Four particles of charge −1 and one of charge 3 in a parabolic dot, at coupling 0.01

In the 3D continuum and in oscillator units, H = Σ (pᵢ² + rᵢ²)/2 + 0.01Σ qᵢqⱼ/rᵢⱼ, with each pair counted once, q = −1 for four particles and q = 3 for one, and no exchange symmetry imposed. Bound the lowest energy E.

Final and intermediate bounds are rounded outwards (lower ones down, upper ones up). Gaps come from the printed numbers.

1. Hall and Post's identity. Σ pᵢ² = ((Σ pᵢ)² + Σ (pᵢ − pⱼ)²)/5, and the same holds for positions. A pair has r = rᵢⱼ, −i∇ = (pᵢ − pⱼ)/2 and g = (5/2)qᵢqⱼ times the coupling. H is the centre of mass, at 3/2, plus 2/5 of a sum over pairs of h = −∇² + r²/4 + g/r, with g = 0.025 for six −− pairs and −0.075 for four +− pairs. Replacing each h by its lowest level bounds E from below. That is an s level, so only s levels count here. At g = 0 the first two are 3/2 and 7/2. In the first, ⟨1/r⟩ = √(2/π), which is between 0.79788 and 0.79789, ⟨r⟩ is twice that, and 1/r has the variance 1 − 2/π < 0.3634.

2. Shared kinetic energy and Bazley. An attraction can take a share t of the kinetic energy, which makes a hydrogen atom at −g²/(4t) and leaves an oscillator scaled by √(1 − t). By Cauchy–Schwarz, a repulsion lifts the lowest level by at least g/⟨r⟩, up to the next s level (Bazley).
g = 0.025: h ≥ 1.5 + min(0.025/(2·0.79789), 2) ≥ 1.5156663
g = −0.075: h ≥ 1.5·√0.96 − 0.075²/(4·0.04) ≥ 1.4345375
So E ≥ 3/2 + 2.4·1.5156663 + 1.6·1.4345375 ≥ 7.432859.

3. Temple's inequality. In the ground state at g = 0, h has the mean 3/2 + g√(2/π) and the variance g²(1 − 2/π). If the mean is below the second s level, the lowest is at least mean − variance/(second − mean). A repulsion only raises levels, and for an attraction, Weyl's inequality bounds the second s level by the oscillator's second plus the atom's first.
g = 0.025: the second s level is at least 3.5, and the mean is between 1.5199471 and 1.5199472, so h ≥ 1.5199471 − 0.3634·0.025²/(3.5 − 1.5199472) ≥ 1.5198323.
g = −0.075: the second s level is at least 3.5·√0.97 − 0.075²/(4·0.03) ≥ 3.400, and the mean is between 1.4401586 and 1.4401587, so h ≥ 1.4401586 − 0.3634·0.075²/(3.400 − 1.4401587) ≥ 1.4391155.
So E ≥ 3/2 + 2.4·1.5198323 + 1.6·1.4391155 ≥ 7.450182.

4. A squeezed Gaussian. Any state's mean energy bounds E from above. Take the ground state without charges, and multiply the variance of each relative (Jacobi) mode by some u, which makes its energy 0.75(u + 1/u). A pair whose variance is multiplied by s has ⟨1/r⟩ = √(2/π)/√s. A like pair has its group's factor. The variance of a +− pair comes from each particle's offset from its group's centre, with the share (n − 1)/(2n) for a group of n, and the rest from the centres' separation. Take u = 1.001 for the three modes within the negative charges and 0.98 for the motion of one sign against the other. A +− pair's variance is then multiplied by (3/8)·1.001 + (5/8)·0.98 = 0.987875.
The relative oscillators give 0.75·(3·(1.001 + 1/1.001) + 0.98 + 1/0.98) ≤ 6.0003084, and the charges 0.01·√(2/π)·(6/√1.001 − 12/√0.987875) ≤ −0.0484827. So E ≤ 3/2 + 6.0003084 − 0.0484827 ≤ 7.451826.

Result: 7.450182 ≤ E ≤ 7.451826. Relative to the attraction in the free ground state, 4·0.03·√(2/π) ≈ 0.0957, the gaps are 19.8% (shared kinetic energy and Bazley) and 1.7% (Temple). So the charges lower the energy from 15/2.

Second case. H = Σ (pᵢ² + rᵢ²)/2 + 0.03Σ qᵢqⱼ/rᵢⱼ, with each pair counted once, q = −1 for four particles and q = 3 for one, and no exchange symmetry imposed.

1. Hall and Post's identity. H is the centre of mass, at 3/2, plus 2/5 of a sum over pairs of h = −∇² + r²/4 + g/r, with g = 0.075 for six −− pairs and −0.225 for four +− pairs.

2. Shared kinetic energy and Bazley.
g = 0.075: h ≥ 1.5 + min(0.075/(2·0.79789), 2) ≥ 1.546998
g = −0.225: h ≥ 1.5·√0.87 − 0.225²/(4·0.13) ≥ 1.301751
So E ≥ 3/2 + 2.4·1.546998 + 1.6·1.301751 ≥ 7.29559.

3. Temple's inequality.
g = 0.075: the second s level is at least 3.5, and the mean is between 1.559841 and 1.559842, so h ≥ 1.559841 − 0.3634·0.075²/(3.5 − 1.559842) ≥ 1.558787.
g = −0.225: the second s level is at least 3.5·√0.92 − 0.225²/(4·0.08) ≥ 3.198, and the mean is between 1.320475 and 1.320476, so h ≥ 1.320475 − 0.3634·0.225²/(3.198 − 1.320476) ≥ 1.310676.
So E ≥ 3/2 + 2.4·1.558787 + 1.6·1.310676 ≥ 7.33817.

4. A squeezed Gaussian. Take u = 1.003 for the three modes within the negative charges and 0.94 for the motion of one sign against the other. A +− pair's variance is then multiplied by (3/8)·1.003 + (5/8)·0.94 = 0.963625.
The relative oscillators give 0.75·(3·(1.003 + 1/1.003) + 0.94 + 1/0.94) ≤ 6.002893, and the charges 0.03·√(2/π)·(6/√1.003 − 12/√0.963625) ≤ −0.149205. So E ≤ 3/2 + 6.002893 − 0.149205 ≤ 7.35369.

Result: 7.33817 ≤ E ≤ 7.35369. Relative to the attraction in the free ground state, 4·0.09·√(2/π) ≈ 0.287, the gaps are 20.2% (shared kinetic energy and Bazley) and 5.4% (Temple). So the charges lower the energy from 15/2.

Third case. H = Σ (pᵢ² + rᵢ²)/2 + 0.07Σ qᵢqⱼ/rᵢⱼ, with each pair counted once, q = −1 for four particles and q = 3 for one, and no exchange symmetry imposed.

1. Hall and Post's identity. H is the centre of mass, at 3/2, plus 2/5 of a sum over pairs of h = −∇² + r²/4 + g/r, with g = 0.175 for six −− pairs and −0.525 for four +− pairs.

2. Shared kinetic energy and Bazley.
g = 0.175: h ≥ 1.5 + min(0.175/(2·0.79789), 2) ≥ 1.60966
g = −0.525: h ≥ 1.5·√0.7 − 0.525²/(4·0.3) ≥ 1.02530
So E ≥ 3/2 + 2.4·1.60966 + 1.6·1.02530 ≥ 7.0036.

3. Temple's inequality.
g = 0.175: the second s level is at least 3.5, and the mean is between 1.63962 and 1.63963, so h ≥ 1.63962 − 0.3634·0.175²/(3.5 − 1.63963) ≥ 1.63363.
g = −0.525: the second s level is at least 3.5·√0.8 − 0.525²/(4·0.2) ≥ 2.785, and the mean is between 1.08111 and 1.08112, so h ≥ 1.08111 − 0.3634·0.525²/(2.785 − 1.08112) ≥ 1.02232, and step 2's value stays.
So E ≥ 3/2 + 2.4·1.63363 + 1.6·1.02530 ≥ 7.0611.

4. A squeezed Gaussian. Take u = 1 for the three modes within the negative charges and 0.87 for the motion of one sign against the other. A +− pair's variance is then multiplied by 3/8 + (5/8)·0.87 = 0.91875.
The relative oscillators give 0.75·(3·(1 + 1) + 0.87 + 1/0.87) ≤ 6.01457, and the charges 0.07·√(2/π)·(6 − 12/√0.91875) ≤ −0.36411. So E ≤ 3/2 + 6.01457 − 0.36411 ≤ 7.1505.

Result: 7.0611 ≤ E ≤ 7.1505. Relative to the attraction in the free ground state, 4·0.21·√(2/π) ≈ 0.670, the gaps are 21.9% (shared kinetic energy and Bazley) and 13.3% (Temple). So the charges lower the energy from 15/2.